Density-matrix bounds for nitrous oxide (N₂O) as N1–N2–O bends, (8e, 8o)

The model geometry is linear, with these bond lengths in Å: N1–N2 1.13; N2–O 1.17. From there the angle N1–N2–O is set to θ = 105°, 120°, 135°, 150°, 165° and 180°. At each point H is the Coulomb Hamiltonian of 8 electrons in the 8 natural orbitals of a ¹A′ CASSCF/def2-SVP solution, with 7 inner orbitals (6 a′, 1 a″) kept full. This finite model is defined by its integrals in double precision, and its lower bounds say nothing about the continuum.

Orbitals at 165° (Cs labels; main atomic weights):
1 (a′): σ(N2–O); O 2p 47%, N2 2s 37%
2 (a′): σ(N1–N2); N1 2p 42%, N2 2p 39%
3 (a″): π(N1–N2); N1 2p 55%, N2 2p 38%
4 (a′): in-plane π(N1–N2); N1 2p 54%, N2 2p 38%
5 (a′): in-plane π*(N1–N2, N2–O); N1 2p 44%, N2 2p 40%
6 (a″): π*(N1–N2, N2–O); N1 2p 44%, N2 2p 43%
7 (a′): σ*(N1–N2, N2–O); N2 2s 42%, N1 2p 27%
8 (a′): σ*(N1–N2, N2–O); N2 2p 38%, O 2p 27%

E(θ) is H's lowest singlet eigenvalue, in millihartree (mEh) from −183.518 hartree. The correlation energy will mean its depth below the restricted Hartree–Fock solution of H that is reached from Φ, the closed-shell determinant of these orbitals with most weight in that state. How do the lower bounds hold up along this path, and do MP2 or coupled cluster fall below them?

Energy bounds are rounded outwards (lower ones down, upper ones up), and MP2, CCSD and CCSD(T) energies towards E. The bounds' gaps, and the percentages that follow, come from the printed numbers.

⟨H⟩ is linear in the one- and two-electron density matrices (the moments), so its minimum under conditions that every state obeys is a lower bound, here certified in interval arithmetic. The minimizing moments are called the optimum. With annihilators a, occupations n = a†a and their total N, ⟨B†B⟩ ≥ 0 for any linear combination B of monomials aa (D), a†a† (Q) or a†a (G). For aaa (T1) or a†aa (T2), the three-electron terms cancel in ⟨B†B + BB†⟩ ≥ 0. The moments are spin-invariant, and obey the sum rules ⟨X(N − 8)⟩ = ⟨XS_z⟩ = 0 for X = 1 or a†a.

Full CI gives the trial state Ψ (¹A′), which is numerically exact, so the gaps below are the lower bounds' own slack.
θ | natural occupations | weight of Φ | correlation energy | E ≤
105° | 1.99 1.98 1.94 1.93 0.07 0.06 0.02 0.01 | 0.92 | 143 | 20.965
120° | 1.99 1.98 1.93 1.90 0.10 0.07 0.02 0.01 | 0.91 | 166 | −53.166
135° | 1.99 1.98 1.94 1.92 0.09 0.07 0.02 0.01 | 0.91 | 166 | −109.393
150° | 1.98 1.98 1.94 1.93 0.07 0.06 0.02 0.01 | 0.92 | 163 | −143.740
165° | 1.98 1.98 1.94 1.94 0.07 0.06 0.02 0.01 | 0.92 | 161 | −161.442
180° | 1.99 1.98 1.94 1.94 0.06 0.06 0.02 0.01 | 0.92 | 160 | −166.670

Lower bounds, with each gap as a share of the correlation energy:
θ | DQ | DQG | DQG+T1 | DQG+T1+T2
105° | −849 (608%) | 0.99 (14%) | 13.63 (5.1%) | 20.045 (0.64%)
120° | −897 (508%) | −72.14 (11%) | −60.51 (4.4%) | −54.310 (0.69%)
135° | −919 (488%) | −126.52 (10%) | −116.27 (4.1%) | −110.539 (0.69%)
150° | −936 (486%) | −159.23 (9.5%) | −150.16 (3.9%) | −144.824 (0.67%)
165° | −951 (490%) | −175.88 (9.0%) | −167.48 (3.8%) | −162.467 (0.64%)
180° | −959 (495%) | −180.86 (8.9%) | −172.51 (3.7%) | −167.668 (0.62%)
mean seconds | 0.1 | 0.2 | 0.5 | 4.1

Next is the DQG optimum, uncertified. An eigenvalue is the least value of a condition's mean square over B with coefficients of norm 1 (– if above −10⁻⁵).
θ | DQG gap | largest difference from Ψ's occupations | T1 eigenvalue | T2 eigenvalue | gap closed by T1
105° | 19.975 | 0.014 | −0.0095 | −0.013 | 63%
120° | 18.974 | 0.017 | −0.0098 | −0.013 | 61%
135° | 17.127 | 0.014 | −0.0086 | −0.011 | 60%
150° | 15.49 | 0.011 | −0.0077 | −0.0098 | 59%
165° | 14.438 | 0.0089 | −0.0066 | −0.0084 | 58%
180° | 14.19 | 0.0080 | −0.0058 | −0.0076 | 59%

At 105°, where the DQG gap is largest in mEh, Ψ has the leading weights |22220000⟩ 0.922, |22111100⟩ 0.019, |22202000⟩ 0.017 (digits are occupations of that point's natural orbitals, in order). The DQG optimum violates T2, for example on orbitals 3 [π(N1–N2)], 4 [mixed] and 6 [π*(N1–N2, N2–O)]. Take B₁ = a†₄↓a₄↑a₃↑ and B₂ = a†₆↓a₆↑a₃↑ (braces are anticommutators).
rounded mean of | Ψ | DQG
{B₁†, B₁} = n₃↑n₄↑(1−n₄↓) + (1−n₃↑)(1−n₄↑)n₄↓ = n₄↓ + n₃↑n₄↑ − n₃↑n₄↓ − n₄↑n₄↓ | 0.0080 | 0.0044
{B₂†, B₂} = n₃↑n₆↑(1−n₆↓) + (1−n₃↑)(1−n₆↑)n₆↓ | 0.0033 | 0.0016
{B₁†, B₂} = [n₃↑ + (1−n₃↑)]a†₄↑a†₆↓a₆↑a₄↓ = a†₄↑a†₆↓a₆↑a₄↓ | 0.0031 | 0.0058
In the last column the cross term's size exceeds the Cauchy–Schwarz limit √(0.0044×0.0016) = 0.0027. For B = B₁ − B₂, ⟨B†B + BB†⟩ = 0.0044 + 0.0016 − 2×0.0058 = −0.0056, against 0.0051 in Ψ. Alone, this 2×2 block gives E ≥ 1.10, closing 0.6% of the gap.

That optimum also violates T1, for example on orbitals 4 [mixed], 5 [in-plane π*(N1–N2)] and 6 [π*(N1–N2, N2–O)]. Take B₁ = a₆↑a₅↑a₄↓ and B₂ = a₆↓a₅↑a₄↑.
rounded mean of | Ψ | DQG
{B₁†, B₁} = n₄↓n₅↑n₆↑ + (1−n₄↓)(1−n₅↑)(1−n₆↑) = 1 − n₄↓ − n₅↑ − n₆↑ + n₄↓n₅↑ + n₄↓n₆↑ + n₅↑n₆↑ | 0.0082 | 0.0042
{B₂†, B₂} = n₄↑n₅↑n₆↓ + (1−n₄↑)(1−n₅↑)(1−n₆↓) | 0.0035 | 0.0032
{B₁†, B₂} = [n₅↑ + (1−n₅↑)]a†₄↓a†₆↑a₆↓a₄↑ = a†₄↓a†₆↑a₆↓a₄↑ | 0.0031 | 0.0058
In the last column the cross term's size exceeds the Cauchy–Schwarz limit √(0.0042×0.0032) = 0.0037. For B = B₁ − B₂, ⟨B†B + BB†⟩ = 0.0042 + 0.0032 − 2×0.0058 = −0.0042, against 0.0055 in Ψ. Alone, this 2×2 block gives E ≥ 1.03, closing 0.2% of the gap.

At 165°, Ψ has the leading weights |22220000⟩ 0.922, |22111100⟩ 0.019, |22202000⟩ 0.016. The DQG optimum violates T2, for example on orbitals 3 [π(N1–N2)], 5 [in-plane π*(N1–N2, N2–O)] and 6 [π*(N1–N2, N2–O)]. Take B₁ = a†₅↓a₆↑a₃↓ and B₂ = a†₅↑a₆↑a₃↑.
rounded mean of | Ψ | DQG
{B₁†, B₁} = n₃↓(1−n₅↓)n₆↑ + (1−n₃↓)n₅↓(1−n₆↑) = n₅↓ − n₃↓n₅↓ + n₃↓n₆↑ − n₅↓n₆↑ | 0.0093 | 0.0055
{B₂†, B₂} = n₃↑(1−n₅↑)n₆↑ + (1−n₃↑)n₅↑(1−n₆↑) | 0.0032 | 0.0024
{B₁†, B₂} = −[n₆↑ + (1−n₆↑)]a†₃↓a†₅↑a₅↓a₃↑ = −a†₃↓a†₅↑a₅↓a₃↑ | −0.0029 | −0.0052
In the last column the cross term's size exceeds the Cauchy–Schwarz limit √(0.0055×0.0024) = 0.0036. For B = B₁ + B₂, ⟨B†B + BB†⟩ = 0.0055 + 0.0024 − 2×0.0052 = −0.0025, against 0.0067 in Ψ. Alone, this 2×2 block gives E ≥ −175.84, closing 0.3% of the gap.

That optimum also violates T1, for example on orbitals 1 [σ(N2–O)], 3 [π(N1–N2)] and 6 [π*(N1–N2, N2–O)]. Take B₁ = a₆↑a₁↓a₁↑ and B₂ = a₆↑a₃↓a₃↑.
rounded mean of | Ψ | DQG
{B₁†, B₁} = n₁↑n₁↓n₆↑ + (1−n₁↑)(1−n₁↓)(1−n₆↑) = 1 − n₁↑ − n₁↓ − n₆↑ + n₁↑n₁↓ + n₁↑n₆↑ + n₁↓n₆↑ | 0.0337 | 0.0312
{B₂†, B₂} = n₃↑n₃↓n₆↑ + (1−n₃↑)(1−n₃↓)(1−n₆↑) | 0.0011 | 0.0001
{B₁†, B₂} = [n₆↑ + (1−n₆↑)]a†₁↑a†₁↓a₃↓a₃↑ = a†₁↑a†₁↓a₃↓a₃↑ | 0.0026 | 0.0063
In the last column the cross term's size exceeds the Cauchy–Schwarz limit √(0.0312×0.0001) = 0.0018. For B = B₁ − 4B₂, ⟨B†B + BB†⟩ = 0.0312 + 16×0.0001 − 8×0.0063 = −0.0176, against 0.0305 in Ψ. Alone, this 2×2 block gives E ≥ −175.86, closing 0.1% of the gap.

At 180°, Ψ has the leading weights |22220000⟩ 0.924, |22111100⟩ 0.019, |22022000⟩ 0.015. The DQG optimum violates T1, for example on orbitals 1 [σ(N2–O)], 3 [π(N1–N2)] and 5 [π*(N1–N2, N2–O)]. Take B₁ = a₅↑a₁↓a₁↑ and B₂ = a₅↑a₃↓a₃↑.
rounded mean of | Ψ | DQG
{B₁†, B₁} = n₁↑n₁↓n₅↑ + (1−n₁↑)(1−n₁↓)(1−n₅↑) = 1 − n₁↑ − n₁↓ − n₅↑ + n₁↑n₁↓ + n₁↑n₅↑ + n₁↓n₅↑ | 0.0339 | 0.0320
{B₂†, B₂} = n₃↑n₃↓n₅↑ + (1−n₃↑)(1−n₃↓)(1−n₅↑) | 0.0011 | −0.0003
{B₁†, B₂} = [n₅↑ + (1−n₅↑)]a†₁↑a†₁↓a₃↓a₃↑ = a†₁↑a†₁↓a₃↓a₃↑ | 0.0024 | 0.0061
The last column's −0.0003 for B₂ is already impossible, and the cross term makes it worse. For B = B₁ − 4B₂, ⟨B†B + BB†⟩ = 0.0320 − 16×0.0003 − 8×0.0061 = −0.0216, against 0.0323 in Ψ. Alone, this 2×2 block gives E ≥ −180.84, closing 0.1% of the gap.

MP2, CCSD (iterated from the CISD amplitudes) and CCSD(T) are floating-point values for the same H, on the restricted Hartree–Fock solution that Φ relaxes to.
θ | HOMO–LUMO gap (hartree) | MP2 | CCSD | CCSD(T)
105° | 0.77 | 45.1 | 24.9 | 21.99
120° | 0.71 | −36.6 | −49.4 | −51.46
135° | 0.74 | −101.0 | −106.4 | −107.42
150° | 0.78 | −137.9 | −141.2 | −141.84
165° | 0.84 | −156.4 | −159.2 | −159.65
180° | 0.87 | −162.0 | −164.6 | −164.92
All the values shown lie above the upper bounds, and so above E.

One point's lower bound and another's upper bound enclose E(105°) − E(180°), which the trial energies put at 187.635.
conditions | at least | at most | width over that
DQG | 0.99 − (−166.670) = 167.66 | 20.965 − (−180.86) = 201.825 | 18%
DQG+T1 | 13.63 − (−166.670) = 180.3 | 20.965 − (−172.51) = 193.475 | 7.0%
DQG+T1+T2 | 20.045 − (−166.670) = 186.715 | 20.965 − (−167.668) = 188.633 | 1.0%
DQG+T1+T2 proves that 180° is the lowest of these points in this orbital space, whereas DQG+T1 cannot rule out 165°.